Delsarte–Yudin bounds for 41 particles on the sphere S² with the soft-core repulsion 1/(1 + (r/1.2)⁶)

N = 41 classical particles lie on the unit sphere in ℝ³, and r is the chord between two. The energy E sums 1/(1 + (r/1.2)⁶) over all 820 pairs, and E₀ is its minimum. Particles may coincide.

Bounds are rounded outwards (lower ones down, upper ones up). Gaps and the slack on the trial come from the printed bounds, and shares of the slack are rounded so that they add up.

Write 1/(1 + (r/1.2)⁶) as f(t), with t = x·y = 1 − r²/2. The zonal polynomials of S² are P₁ = t, P₂ = (3t² − 1)/2, P₃ = (5t³ − 3t)/2, P₄ = (35t⁴ − 30t² + 3)/8, P₅ = (63t⁵ − 70t³ + 15t)/8, … By the addition theorem, each structure factor S_k = 1 + (2/41) Σ_pairs P_k(t) is a sum of squares. For h = Σ c_k P_k,
E = 840.5 c₀ − 20.5 h(1) + Σ_pairs (f − h) + 20.5 Σ_(k≥1) c_k S_k,
so E₀ ≥ 840.5 c₀ − 20.5 h(1) if h ≤ f and c₁, c₂, … ≥ 0. Numerically f = 0.412 + 0.574 P₁ + 0.196 P₂ − 0.0817 P₃ − 0.106 P₄ − 0.0310 P₅ + 0.0170 P₆ + … The negative P₃ term rules out h = f.

Linear programs find h, and interval arithmetic proves h ≤ f. The dual optimum (uncertified) gives a particle w partners at each contact point t, and its first negative S_k shows the least degree worth trying next.
degree | t (w) with w ≥ 0.01 | f(t) | lower bound | next S_k ≤ −0.002 (k ≤ 30) | seconds
1 | −0.025 (40) | 0.257 | 211.0 | S₂ = −19 | 0.06
2 | −1 (3.9), −0.178 (28.2), 1 (7.9) | 0.045, 0.186, 1 | 273.02 | S₅ = −3.0 | 0.02
5 | −0.939 (4.4), −0.173 (27.6), 1 (7.9) | 0.049, 0.188, 1 | 273.54 | – | 0.05

The best of 300 descents puts the particles on 4 sites, to within r = 0.02: 1 site holding 11 and 3 sites holding 10. Pairs of sites lie at t = −0.346 (×3), −0.321 (×3). Its S_k start 0.0097, 0.046, 23, 11, 0.060, 16. Its verified energy gives 273.54 ≤ E₀ ≤ 275.66. Random positions average 338.17, so the correlation energy (the amount that the upper bound saves) is 62.51. Relative to the correlation energy, the gap is 103% at degree 1, 4.2% at 2 and 3.4% at 5.

A short certificate is exactly
h = 0.3497 + 0.469 P₁ + 0.172 P₂ + 0.009 P₅,
with h ≤ f proved on 13 subintervals. It has h(1) = 0.9997 against f(1) = 1, so E₀ ≥ 273.42. Its slack on the trial is 2.24. From unrounded values, the S_k supply 12.0% of that, including S₁ (4.2%) and S₂ (7.3%). The table shares out the rest, assigning the trial's pairs to the nearest local minimum of f − h.
t | P₁, P₂, P₅ | f | h | pairs | share of slack
−0.948 | −0.948, 0.848, −0.352 | 0.0481 | 0.0478 | 0 | 0%
−0.174 | −0.174, −0.455, −0.281 | 0.1874 | 0.1874 | 630 | 85.4%
1 | 1, 1, 1 | 1.0000 | 0.9997 | 190 | 2.6%

The same h gives E₀ ≥ 0.17485N² − 0.49985N for every N.
N | lower | trial's sites × occupancy | upper
39 | 246.45 | 3×10 + 1×9 | 248.50
40 | 259.76 | 4×10 | 261.63
41 | 273.42 | 1×11 + 3×10 | 275.66
42 | 287.44 | 2×11 + 2×10 | 289.86
43 | 301.80 | 3×11 + 1×10 | 304.23

Must particles come close? If all pairs have r ≥ r₀, h ≤ f is only needed there, and degree 30 gives E ≥ 273.76 for r₀ = 0.05, E ≥ 275.47 for r₀ = 0.1 and E ≥ 285.09 for r₀ = 0.2. The last exceeds the upper bound, so every ground state has a pair with r < 0.2.